Three qubits on a triangle with Heisenberg exchange, and one mode with anisotropic coupling

With Pauli matrices X, Y, Z and an untruncated oscillator a, in units of a's quantum,
H = 1.5(Z₁ + Z₂ + Z₃) + 0.25(X₁X₂ + Y₁Y₂ + Z₁Z₂ + X₁X₃ + Y₁Y₃ + Z₁Z₃ + X₂X₃ + Y₂Y₃ + Z₂Z₃) + a†a + [(X₁ + X₂ + X₃ − 0.5i(Y₁ + Y₂ + Y₃))a† + h.c.].
Bound the ground energy E from below, by sums of squares and by constraints on the ground state's moments.

Bounds are rounded outwards (lower ones down, upper ones up). Gaps and percentages come from the printed numbers, unless stated otherwise.

H is real and commutes with Z₁Z₂Z₃(−1)^(a†a) and permutations of the qubits. A Ritz state with up to 30 quanta gives E ≤ −8.830724, which is S ≈ 5.08 below the uncoupled level at −3.750. Dropping the square A†A with A = X₁ + X₂ + X₃ − 0.5i(Y₁ + Y₂ + Y₃) + a leaves −3.75 + 0.5(Z₁ + Z₂ + Z₃) − 1.75(X₁X₂ + X₁X₃ + X₂X₃) − 0.25(Y₁Y₂ − Z₁Z₂ + Y₁Y₃ − Z₁Z₃ + Y₂Y₃ − Z₂Z₃), so E ≥ −9.3589, a gap of 0.10 S.

Any other squares A†A may be dropped too, if what remains acts on the qubits alone. Letting A combine a, a† and qubit operators of the same symmetry gives −8.8713, closing 92% of that gap. Further terms in A, the best pair first, with the runners-up in brackets:
(Z₁Z₂a + Z₁Z₃a + Z₂Z₃a) and (Z₁Z₂a† + Z₁Z₃a† + Z₂Z₃a†): −8.8415, 98% closed (in their place, the pair with (Y₁Y₂a + Y₁Y₃a + Y₂Y₃a) would reach about −8.8443 and that with Z₁Z₂Z₃a −8.8504).

Pruned and rounded, such a certificate is H = R + Σ Qᵢⱼvᵢ†vⱼ, with Q positive semidefinite and given by its lower triangle:
v = (X₁ + X₂ + X₃, i(Y₁ + Y₂ + Y₃), X₁Z₂ + Z₁X₂ + X₁Z₃ + Z₁X₃ + X₂Z₃ + Z₂X₃, X₁X₂X₃, i(X₁X₂Y₃ + X₁Y₂X₃ + Y₁X₂X₃), iY₁Y₂Y₃, a, a†),
Q = [1.008; −0.395, 0.356; 0.024, −0.163, 0.119; 0.023, −0.158, 0.115, 0.113; 0.072, 0.086, −0.086, −0.084, 0.072; −0.019, −0.023, 0.023, 0.022, −0.019, 0.006; 0.982, −0.431, 0.058, 0.056, 0.045, −0.012, 0.97; 0.018, 0.069, −0.058, −0.056, 0.045, −0.012, 0, 0.03].
Expanding reproduces H's terms with oscillators, here up to adjoints and relabelling:
X₁a: 0.982 + 0.018 = 1
iY₁a: 0.431 + 0.069 = 0.5
a†a: 0.97 + 0.03 = 1
X₁Z₂a: 0.058 − 0.058 = 0
X₁X₂X₃a: 0.056 − 0.056 = 0
iX₁X₂Y₃a: −0.045 + 0.045 = 0
iY₁Y₂Y₃a: 0.012 − 0.012 = 0
What remains is R = −5.171 + 0.446(Z₁ + Z₂ + Z₃) − 1.226(X₁X₂ + X₁X₃ + X₂X₃) − 0.998(Y₁Y₂ + Y₁Y₃ + Y₂Y₃) − 0.822(Z₁Z₂ + Z₁Z₃ + Z₂Z₃) − 0.268(X₁X₂Z₃ + X₁Z₂X₃ + Z₁X₂X₃) − 0.038(Y₁Y₂Z₃ + Y₁Z₂Y₃ + Z₁Y₂Y₃) − 0.044Z₁Z₂Z₃, whose lowest eigenvalue gives E ≥ −8.932. This short version closes 81% of the first gap.

Allowing every A that is linear in the oscillator is the same as minimizing ⟨H⟩ over moments of degree 2 with all ⟨A†A⟩ ≥ 0, and gives −8.83126. An eigenstate also has ⟨[H, O]⟩ = 0, which that optimum violates. Of the most violated cases, these four gain most, with shares from unrounded bounds:
[H, X₁X₂X₃a] = −X₁X₂ − X₁X₃ − X₂X₃ − 0.5(X₁X₂Z₃ + X₁Z₂X₃ + Z₁X₂X₃) − X₁X₂X₃a + 3i(X₁X₂Y₃a + X₁Y₂X₃a + Y₁X₂X₃a) + X₁X₂Z₃a² − X₁X₂Z₃a†a + X₁Z₂X₃a² − X₁Z₂X₃a†a + Z₁X₂X₃a² − Z₁X₂X₃a†a has the mean 0.015. Imposed alone, it closes 8.1% of what is left.
[H, X₁a] = −1 − 0.5Z₁ − X₁X₂ − X₁X₃ + 0.5i(X₁Y₂ + X₁Y₃) − X₁a + 3iY₁a + 0.5i(Y₁Z₂a − Z₁Y₂a + Y₁Z₃a − Z₁Y₃a) + Z₁a² − Z₁a†a has the mean 0.0081. Imposed alone, it closes 7.7% of what is left.
[H, X₁Y₂Y₃a] = 0.5i(X₁Y₂ + X₁Y₃) − Y₂Y₃ + i(X₁Y₂Z₃ + X₁Z₂Y₃) − 0.5Z₁Y₂Y₃ − 0.5i(Z₁Y₂a + Z₁Y₃a − Y₂Z₃a − Z₂Y₃a) − 3i(X₁X₂Y₃a + X₁Y₂X₃a − Y₁Y₂Y₃a) − X₁Y₂Y₃a + 2i(X₁Y₂Z₃a² + X₁Y₂Z₃a†a + X₁Z₂Y₃a² + X₁Z₂Y₃a†a) + Z₁Y₂Y₃a² − Z₁Y₂Y₃a†a has the mean −0.012. Imposed alone, it closes 2.2% of what is left.
[H, X₁Z₂a] = −Z₂ + 0.5(X₁X₂ − Z₁Z₂) − iX₁Y₂ − X₁Z₂X₃ + 0.5iX₁Z₂Y₃ + 0.5i(Y₁a − Y₂a) − X₁Z₂a + 3iY₁Z₂a + 0.5i(X₁X₂Y₃a − X₁Y₂X₃a + Y₁Z₂Z₃a − Z₁Z₂Y₃a) − X₁X₂a² + X₁X₂a†a + Z₁Z₂a² − Z₁Z₂a†a − 2i(X₁Y₂a² + X₁Y₂a†a) has the mean 0.0041. Imposed alone, it closes under 1% of what is left.
A ground state has ⟨O†[H, O]⟩ ≥ 0 as well, since O cannot lower its energy. One case limits the fourth moment:
O = a²: ⟨2(X₁a†²a + X₂a†²a + X₃a†²a) − i(Y₁a†²a + Y₂a†²a + Y₃a†²a) + 2a†²a²⟩ ≤ 0.

In the table O runs over the products whose commutator fits the degree, and ⟨Oᵢ†[H, Oⱼ]⟩ is a positive matrix. A row keeps the bound from a subset of its constraints if that came out higher.
constraints | moments | lower bound | gap/S | time
degree 2: squares | 35 | −8.83126 | 1.1e-4 | 20 ms
and [H, O] | 35 | −8.83097 | 4.8e-5 | 20 ms
and O†[H, O] | 35 | −8.83097* | 4.8e-5 | 0.1 s
degree 4: squares alone | 83 | −8.83126 | 1.1e-4 | 90 ms
and O†[H, O] for O = a² | 83 | −8.830795 | 1.4e-5 | 80 ms
and [H, O] | 83 | −8.830750 | 5.1e-6 | 80 ms
and O†[H, O] | 83 | −8.830750* | 5.1e-6 | 2 s
*Proved, but the solver was too inaccurate to tell whether these constraints give more.
Squares of degree 4 alone gain nothing, as their quartic terms cannot cancel. The solver's residuals are bounded with the ground state's ‖aᵏψ‖ ≤ 4.5ᵏ, which follows from taking those powers for O. Maximizing ⟨H⟩ under the last row's constraints gives E ≤ −8.803 with no trial state.

With ⟨H⟩ held below the Ritz bound, the sixth row encloses these moments of the equal mixture of ground states:
moment | first row's optimum (uncertified) | proved
⟨Z₁⟩ | −0.242 | [−0.2425, −0.2423]
⟨X₁X₂⟩ | 0.938 | [0.9386, 0.9387]
⟨Y₁Y₂⟩ | 0.005 | [0.0044, 0.0046]
⟨Z₁Z₂⟩ | 0.056 | [0.0567, 0.0569]
⟨X₁a⟩ | −2.811 | [−2.8113, −2.8108]
⟨iY₁a⟩ | −0.026 | [−0.0259, −0.0256]
⟨a²⟩ | 8.392 | [8.393, 8.396]
⟨a†a⟩ | 8.452 | [8.452, 8.455]